Exactly solvable pieces for the mixed-spin (1, 1/2) Heisenberg model on a modulated kagome lattice, J = (1, −1/3, 1/2)

Spins 1 (A sites) and 1/2 (B sites) sit on an infinite kagome lattice with a periodic pattern of couplings. Its 2D cell has three sites (A1, A2, B), and B(−1,1) is B shifted by (−1,1) cells. Each cell's six bonds form three symmetry classes:
class 1, J₁ = 1: A1–B(−1,1), A2–B (making three-site paths)
class 2, J₂ = −1/3: A1–A2, A1–A2(0,1) (making chains)
class 3, J₃ = 1/2: A1–B, A2–B(−1,0) (making three-site paths)
H = Σ J Sᵢ·Sⱼ counts each bond once, with ħ = 1. Bound the ground-state energy per site, e.

Decimal bounds are rounded outwards (lower ones down, upper ones up). Gaps and percentages come from the printed numbers.

Let cₖ be the mean of ⟨S·S⟩ over class k. The classes have 2/3, 2/3 and 2/3 bonds per site, so e = (2/3)c₁ − (2/9)c₂ + (1/3)c₃. An operator inequality on a small piece, averaged over its symmetry copies, constrains c₁, c₂ and c₃ in any state. Minimizing e under such constraints gives a lower bound. A piece's sites are numbered as listed, and a sum of spins shares its letter with its quantum number.

Single bonds allow −1 ≤ c₁, c₃ ≤ 1/2 for spins 1/2 and 1 and −2 ≤ c₂ ≤ 1 for spins 1 and 1, so e ≥ −11/9, with the optimum c = (−1, 1, −1).

Stars.
(a) On the three-arm star {B, A1, A2, A1(1,−1)}, K = S₂+S₃+S₄ and T = S₁+K give S₁·K = (1/2)T(T+1) − (1/2)K(K+1) − 3/8, with minimum −2 at (K, T) = (3, 5/2) (next −3/2 at (2, 3/2), then −1 at (1, 1/2)). Its bonds 1–3, 1–4 (class 1) and 1–2 (class 3) give 2c₁ + c₃ ≥ −2, which the last optimum's −3 violates.
By c₂ ≤ 1 and (a), e = (2/9)(−c₂) + (1/3)(2c₁ + c₃) ≥ −2/9 − 2/3 = −8/9, now at c = (−3/4, 1, −1/2).

Simplices gain nothing, as c = (−3/4, 1, −1/2) still satisfies the one inequality kept for these pieces: c₁ + c₂ + c₃ ≥ −2, from equal weights on the triangle {B, A1, A2}.

Pieces with weighted inner bonds.
(b) On the tailed triangle {B, A1(1,−1), A1, A2}, K = S₃+S₄, L = S₂+K and T = S₁+L give 4S₁·L + S₃·S₄ = 2T(T+1) − 2L(L+1) + (1/2)K(K+1) − 7/2, with minimum −7 at (K, L, T) = (1, 2, 3/2) and (2, 3, 5/2) (next −6 at (0, 1, 1/2)). Its bonds 1–2, 1–4 (class 1), 3–4 (class 2) and 1–3 (class 3), counted with their weights, give 8c₁ + c₂ + 4c₃ ≥ −7, which the last optimum's −7 just meets.
They gain nothing, as c = (−3/4, 1, −1/2) still satisfies all 29 inequalities kept for these pieces. The others aren't listed here.

Trial states give upper bounds.
Put B down and A1 and A2 up in every cell. Then 2 of 2, 0 of 2 and 2 of 2 bonds are antiparallel, so c = (−1/2, 1, −1/2) and e ≤ −13/18 < −0.7222.
On each antiparallel bond, with i up and j down, now apply exp(−2iθ SˣᵢSʸⱼ), and write s = sin θ, u = cos θ. These gates commute, and a partner of spin S shortens a site's mean spin by u^(2S). Summing 2S over a site's partners gives m = 2 (A1, A2) and 8 (B). With g = uᵐ⁻¹, a gated bond's ⟨S·S⟩ is multiplied by gᵢgⱼ + s(gᵢ + gⱼ), and any other's by u^(2S) for each partner that its ends don't share:
  c₁ = −(1/2)u⁸ − (1/2)su − (1/2)su⁷
  c₂ = u²
  c₃ = −(1/2)u⁸ − (1/2)su − (1/2)su⁷
At s = 0.2, c ≈ (−0.6093, 0.96, −0.6093) and e ≤ −0.8226.

Each row keeps the pieces above it, except in the last column. Gaps run from the exact fractions above to the −0.8226 of the gated state, relative to its magnitude.
pieces added | inequalities kept for these pieces (the strongest for each left side) | e ≥ | gap | e ≥ from these and single bonds
single bonds | 6 | −1.2223 | 49% | −1.2223
stars | 12 | −0.8889 | 8.1% | −0.8889
simplices | 1 | −0.8889 | 8.1% | −1.2223
pieces with weighted inner bonds | 29 | −0.8889 | 8.1% | −0.8889
The last column also rests on:
  for pieces with weighted inner bonds, e = (11/36)(−c₂) + (1/12)(8c₁ + c₂ + 4c₃) ≥ −11/36 − 7/12 = −8/9
Of the inequalities kept in all rows together, 39 aren't printed above, as no bound in the table needs them.

So −0.8889 ≤ e ≤ −0.8226. The gated state leaves slack 0.0400 in c₂ ≤ 1 and 0.1721 in (a). Multiplied by 2/9 and 1/3, that is 13% and 87% of the gap of 0.0663. With e ≤ −0.8226, single bonds and the lettered inequalities force c₁ ≤ −0.400; c₂ ≥ 0.783; c₃ ≤ 0.199.

Varying J₃ alone also uses:
  2c₁ ≥ −3/2, from equal weights on the two-arm star {B, A2, A1(1,−1)}
  c₁ + 2c₃ ≥ −2, from equal weights on the three-arm star {B, A1, A2, A2(1,0)}
  2c₁ + 2c₃ ≥ −5/2, from equal weights on the four-arm star {B, A1, A2, A2(1,0), A1(1,−1)}
The bound is then a broken line:
J₃ | optimal c | e ≥
0 to 1 | (−3/4, 1, −1/2) | −13/18 − (1/3)J₃
1 to 2 | (−1/2, 1, −3/4) | −5/9 − (1/2)J₃